Counting the levels of a Coulomb, logarithmic and linear potential for bottomonium

In the continuum in three dimensions, H = −0.2∇² + V(r), in GeV and GeV⁻¹, for two quarks of mass 5, with V(r) = −0.25/r + 0.4 ln r + 0.1r. For E = 1.8, 1.5 and 1.2, limit the number N(ℓ) of levels below E with angular momentum ℓ, and the total Σ(2ℓ + 1)N(ℓ).

Limits and their constants are rounded outwards to the digits shown (lower ones down, upper ones up), before being turned into whole counts. The tables' limits and the percentages come from the printed numbers.

In t = ln r, N(ℓ) counts the levels of −d²/dt² − q below −λ², where λ = ℓ + ½ and q = r²(E − V)/0.2. At E = 1.8, q = 1.25r + 9r² − 0.5r³ − 2r² ln r, which peaks at r ≈ 6.0 and vanishes at 9.33. As q ≤ 94.5 ≤ 10.5², only ℓ ≤ 9 can count (Hardy). Each nodal interval needs its own share of ∫q₊^p dt, where q₊ = max(q, 0) (Bargmann for p = 1, otherwise Glaser–Martin–Grosse–Thirring):
∫q₊ dt ≈ 117.15, times 1/2, gives N ≤ 58.58/λ
∫q₊² dt ≈ 7415.5, times 3/16, gives N ≤ 1390.5/λ³
∫q₊⁴ dt ≈ 4.5577×10⁷, times 945/8192, gives N ≤ 5258000/λ⁷
∫√q₊ dt ≈ 19.076, times 2/π, gives N ≤ 12.15, as V is monotonic (Calogero–Cohn)
Solvable wells in t, with y ∝ r^b, give both limits. Morse's c + A(2y − y²) has ⌈(√A − √(λ² − c))/|b| − ½⌉ levels. A negative count means none. Interval arithmetic proves:
(a) Aimed at ℓ = 6, y = (r/5.7)^(3/2) allows q ≥ −9.87 + 99(2y − y²), so N ≥ ⌈6.133 − 2√(λ² + 9.87)/3⌉.
(b) Aimed at ℓ = 0, y = (r/5.4)^(3/2) allows q ≥ −4.25 + 83(2y − y²), so N ≥ ⌈5.573 − 2√(λ² + 4.25)/3⌉.
(c) Aimed at ℓ = 0, y = (r/6)^(3/2) allows q ≤ 0.01 + 96(2y − y²), so N ≤ ⌈6.032 − 2√(λ² − 0.01)/3⌉.
The table has the three integral limits that depend on λ, which are to be rounded down, and the lettered ones, which are to be rounded up. Then come the range that all the limits prove, Calogero and Cohn's included, and the true N from a validated node count.
ℓ | p=1 | p=2 | p=4 | (a) | (b) | (c) | proved | N
0 | 117.2 | 11200 | 674000000 | 4.01 | 4.15 | 5.71 | 5–6 | 6
1 | 39.1 | 412 | 308000 | 3.81 | 3.87 | 5.04 | 4–6 | 5
2 | 23.5 | 88.992 | 8620 | 3.45 | 3.41 | 4.37 | 4–5 | 4
3 | 16.8 | 32.5 | 818 | 2.99 | 2.86 | 3.70 | 3–4 | 4
4 | 13.1 | 15.3 | 141 | 2.47 | 2.27 | 3.04 | 3–4 | 3
5 | 10.7 | 8.36 | 34.6 | 1.91 | 1.65 | 2.37 | 2–3 | 3
6 | 9.02 | 5.07 | 10.8 | 1.32 | 1.02 | 1.70 | 2 | 2
7 | 7.82 | 3.30 | 3.94 | 0.71 | 0.38 | 1.04 | 1–2 | 1
8 | 6.90 | 2.27 | 1.65 | 0.09 | −0.26 | 0.37 | 1 | 1
9 | 6.17 | 1.63 | 0.76 | −0.54 | −0.91 | −0.30 | 0 | 0
The total, 187, is bracketed by 5 + 12 + 20 + 21 + 27 + 22 + 26 + 15 + 17 = 165 and 6 + 18 + 25 + 28 + 36 + 33 + 26 + 30 + 17 = 219. For ℓ ≤ 9, Bargmann alone allows 1126, and all the integrals 515. Numerically, as λ rises from ½, N drops at λ ≈ 0.80, 2.44, 4.08, 5.71, 7.32 and 8.92. These have Σλ ≈ 29.27 and Σλ³ ≈ 1371, which are 50% and 99% of their Lieb–Thirring limits, 58.58 and 1390.5.

At E = 1.5, q = 1.25r + 7.5r² − 0.5r³ − 2r² ln r, which peaks at r ≈ 4.7 and vanishes at 7.36. As q ≤ 51.27 ≤ 7.5², only ℓ ≤ 6 can count. The integrals are about 64.847, 2222.8, 4018700 and 14.412, so N ≤ 32.43/λ, 416.8/λ³, 463600/λ⁷ and 9.18.
(a) Aimed at ℓ = 4, y = (r/4.7)^(3/2) allows q ≥ −6.75 + 58(2y − y²), so N ≥ ⌈4.577 − 2√(λ² + 6.75)/3⌉.
(b) Aimed at ℓ = 0, y = (r/4.5)^(3/2) allows q ≥ −2.29 + 50(2y − y²), so N ≥ ⌈4.214 − 2√(λ² + 2.29)/3⌉.
(c) Aimed at ℓ = 4, y = (r/4.7)^(3/2) allows q ≤ 0.28 + 51(2y − y²), so N ≤ ⌈4.261 − 2√(λ² − 0.28)/3⌉ for λ² > 0.28.
(d) Aimed at ℓ = 0, y = (r/5)^(3/2) allows q ≤ 0.01 + 54(2y − y²), so N ≤ ⌈4.399 − 2√(λ² − 0.01)/3⌉.
ℓ | p=1 | p=2 | p=4 | (a) | (b) | (c) | (d) | proved | N
0 | 64.9 | 3340 | 59400000 | 2.81 | 3.15 | none | 4.08 | 4–5 | 4
1 | 21.7 | 124 | 27200 | 2.57 | 2.79 | 3.33 | 3.41 | 3–4 | 4
2 | 12.98 | 26.7 | 760 | 2.17 | 2.26 | 2.64 | 2.74 | 3 | 3
3 | 9.27 | 9.73 | 72.1 | 1.67 | 1.67 | 1.96 | 2.07 | 2 | 2
4 | 7.21 | 4.58 | 12.5 | 1.11 | 1.04 | 1.29 | 1.40 | 2 | 2
5 | 5.90 | 2.51 | 3.05 | 0.52 | 0.41 | 0.62 | 0.74 | 1 | 1
6 | 4.99 | 1.52 | 0.95 | −0.09 | −0.24 | −0.05 | 0.07 | 0 | 0
The total, 74, is bracketed by 4 + 9 + 15 + 14 + 18 + 11 = 71 and 5 + 12 + 15 + 14 + 18 + 11 = 75.

At E = 1.2, q = 1.25r + 6r² − 0.5r³ − 2r² ln r, which peaks at r ≈ 3.5 and vanishes at 5.58. As q ≤ 25.76 ≤ 5.5², only ℓ ≤ 4 can count. The integrals are about 33.466, 574.68, 261870 and 10.560, so N ≤ 16.74/λ, 107.8/λ³, 30210/λ⁷ and 6.73.
(a) Aimed at ℓ = 3, y = (r/3.5)^(3/2) allows q ≥ −0.69 + 26(2y − y²), so N ≥ ⌈2.899 − 2√(λ² + 0.69)/3⌉.
(b) Aimed at ℓ = 0, y = (r/3.4)^(3/2) allows q ≥ −0.12 + 23(2y − y²), so N ≥ ⌈2.697 − 2√(λ² + 0.12)/3⌉.
(c) Aimed at ℓ = 3, y = (r/3.7)^(3/2) allows q ≤ 1.34 + 25(2y − y²), so N ≤ ⌈17/6 − 2√(λ² − 1.34)/3⌉ for λ² > 1.34.
(d) Aimed at ℓ = 0, y = (r/3.9)^(3/2) allows q ≤ 0.02 + 29(2y − y²), so N ≤ ⌈3.091 − 2√(λ² − 0.02)/3⌉.
ℓ | p=1 | p=2 | p=4 | (a) | (b) | (c) | (d) | proved | N
0 | 33.5 | 863 | 3870000 | 2.25 | 2.29 | none | 2.78 | 3 | 3
1 | 11.2 | 31.95 | 1770 | 1.75 | 1.67 | 2.20 | 2.10 | 2–3 | 2
2 | 6.70 | 6.90 | 49.5 | 1.14 | 1.01 | 1.36 | 1.43 | 2 | 2
3 | 4.79 | 2.52 | 4.70 | 0.50 | 0.35 | 0.64 | 0.76 | 1 | 1
4 | 3.72 | 1.19 | 0.81 | −0.16 | −0.32 | −0.06 | 0.10 | 0 | 0
The total, 26, is bracketed by 3 + 6 + 10 + 7 = 26 and 3 + 9 + 10 + 7 = 29.